Zero-point energy of HNF⁻ with the exact kinetic energy

In HNF⁻, let ρ₁ and ρ₂ be the vectors from the central N to H and F, in units of 1.029 and 1.57 Å, and θ the angle between them. Put uᵢ = 1/|ρᵢ|, zᵢ = 1 − uᵢ and d = cos θ + 0.097. With the commonest isotopes and the centre of mass removed, in cm⁻¹,

H = −15.8∇₁² − 0.36∇₂² − (1.066∇₁ + 0.6989∇₂)² + V₁ + V₂ + (15.8u₁² + 0.36u₂²)(1530d² + 60d³) + W,
V₁ = 158000z₁² − 38000z₁³ + 20000z₁⁶,
V₂ = 144000z₂² − 199000z₂³ + 9000000z₂⁶,
W = −180z₁z₂ + 5300z₁u₁d − 38000z₂u₁d.

The potential was fitted to B3LYP/def2-TZVPPD gradients near equilibrium, except for the sixth powers, which were added to keep each Vᵢ above most of its quadratic term. The rounded numbers define H. Bound the lowest of its levels E₀ ≤ E₁ ≤ … with zero angular momentum. All claims are about this model, not about experiment.

Bounds, including any figure marked "at least", are rounded outwards (lower ones down, upper ones up), and the coefficients of inequalities in the safe direction. Gaps and percentages come from the printed bounds.

Three steps lead to a solvable operator below H. The term with the sum of gradients is the central N atom's kinetic energy, which is nonnegative and is dropped. By Sturm's theorem V₁ ≥ 135000z₁² and V₂ ≥ 117000z₂². And completing squares, −180z₁z₂ ≥ −36.2z₁² − 224z₂², 5300z₁u₁d ≥ −1940z₁² − 230·15.8u₁²d² and −38000z₂u₁d ≥ −99400z₂² − 230·15.8u₁²d²; the bend on the other bond is lowered by the same 460d², to match.

At zero angular momentum ψ depends only on the lengths ρᵢ and on c = cos θ, and on ρ₁ρ₂ψ each −∇ᵢ² acts as −∂²/∂ρᵢ² + uᵢ²L², with L² = −∂_c(1 − c²)∂_c. What is left therefore separates, since both bonds see the same angular operator L² + 1070d² + 60d³. Its lowest levels λ are at least 31.78 and 95.81, as found in Legendre polynomials with the potential among high degrees replaced by its minimum.

Each bond is then a Kratzer problem k(−∂²/∂ρ² + λu²) + Dz², with levels D(1 − g/n²) for g = D/k and n = v + ½ + √(g + λ + ¼), v = 0, 1, …. For N–H, k = 15.8 and D = 135000 − 36.2 − 1940 = 133023.8, so g ≈ 8419.23 and the lowest has n − √g ≈ 0.674373 and an energy of at least 1933.99. For N–F, k = 0.36 and D = 117000 − 224 − 99400 = 17376, so g ≈ 48266.7 and the lowest has n − √g ≈ 0.572884 and an energy of at least 90.26. Adding the two bonds' energies at the same λ, for quanta (v₁, v₂, angular), gives E₀ ≥ 2024.25 from (0, 0, 0), E₁ ≥ 2180.14 from (0, 1, 0), E₂ ≥ 2333.93 from (0, 2, 0) and E₃ ≥ 2485.66 from (0, 3, 0) (100 ms).

That bound on E₀ is 553 under the best upper bound below, or 21% of E₀. In the best trial state below (uncertified), the central atom's kinetic energy accounts for 163 of it, the lowered stretching curves for 148 and the cross terms for 203; the other 39 is gained by relaxing the state.

Temple's inequality needs a bound on E₁ above E₀ ≈ 2577.0, and 2180.14 is below it. Call the separable operator H₀. The levels of H₀ + t(H − H₀) rise with t, so a lower bound at one t holds at all larger t, and for H. If at some t a level's Ritz value is under the known bound on the next, Lehmann's method bounds that level and all lower ones from below. Starting from the separable state (0, 7, 0), with 520 functions (30 s):

t | known | Ritz value of the level beneath, at this t | new bounds
0.02 | E₈ ≥ 3072.67 | 3046.1 | E₇ ≥ 3045.5, E₆ ≥ 3020.5
0.04 | E₆ ≥ 3020.5 | 2935.5 | E₅ ≥ 2935.3
0.08 | E₅ ≥ 2935.3 | 2879.5 | E₄ ≥ 2879.4
0.14 | E₄ ≥ 2879.4 | 2816.6 | E₃ ≥ 2816.5
0.26 | E₃ ≥ 2816.5 | 2779.0 | E₂ ≥ 2778.9
0.52 | E₂ ≥ 2778.9 | 2753.1 | E₁ ≥ 2753

Now take ρ₁^97.6 exp(−97ρ₁) ρ₂^413.1 exp(−412ρ₂) (1 − cos θ)^20(1 + cos θ)^17 times a polynomial in ρ₁, ρ₂ and cos θ. All integrals are rational multiples of its norm (4.0 s). The Ritz energy ε is an upper bound, and with E₁ ≥ 2753 and the variance σ², Temple's lower bound is ε − σ²/(2753 − ε), provided that the denominator is positive.

degree | functions | ε | σ² | Temple's bound | gap/E₀
0 | 1 | 2615 | 70280 | 2105 | 20%
2 | 10 | 2580 | 9123 | 2526 | 2.1%
4 | 35 | 2577.3 | 998.4 | 2571.5 | 0.23%
6 | 84 | 2577.07 | 124.6 | 2576.35 | 0.028%
8 | 165 | 2577.05 | 19.06 | 2576.93 | 0.0047%
10 | 286 | 2577.044 | 3.505 | 2577.023 | 0.00081%

So 2577.023 ≤ E₀ ≤ 2577.044 for HNF⁻. The harmonic frequencies of this H are 3275.8, 1297.3 and 662.3, and half their sum, 2617.7, is too high by at least 40. The best state has ⟨z₁⟩ = 0.0159, ⟨z₂⟩ = 0.00532 and ⟨d⟩ = 0.0014, uncertified.

Gaps and ratios use the printed bounds unless stated. Intermediate decimals and uncertified values are each rounded from full precision, but the half sum and the gain from relaxing use the printed ones. The final lower bound is the row of degree 10.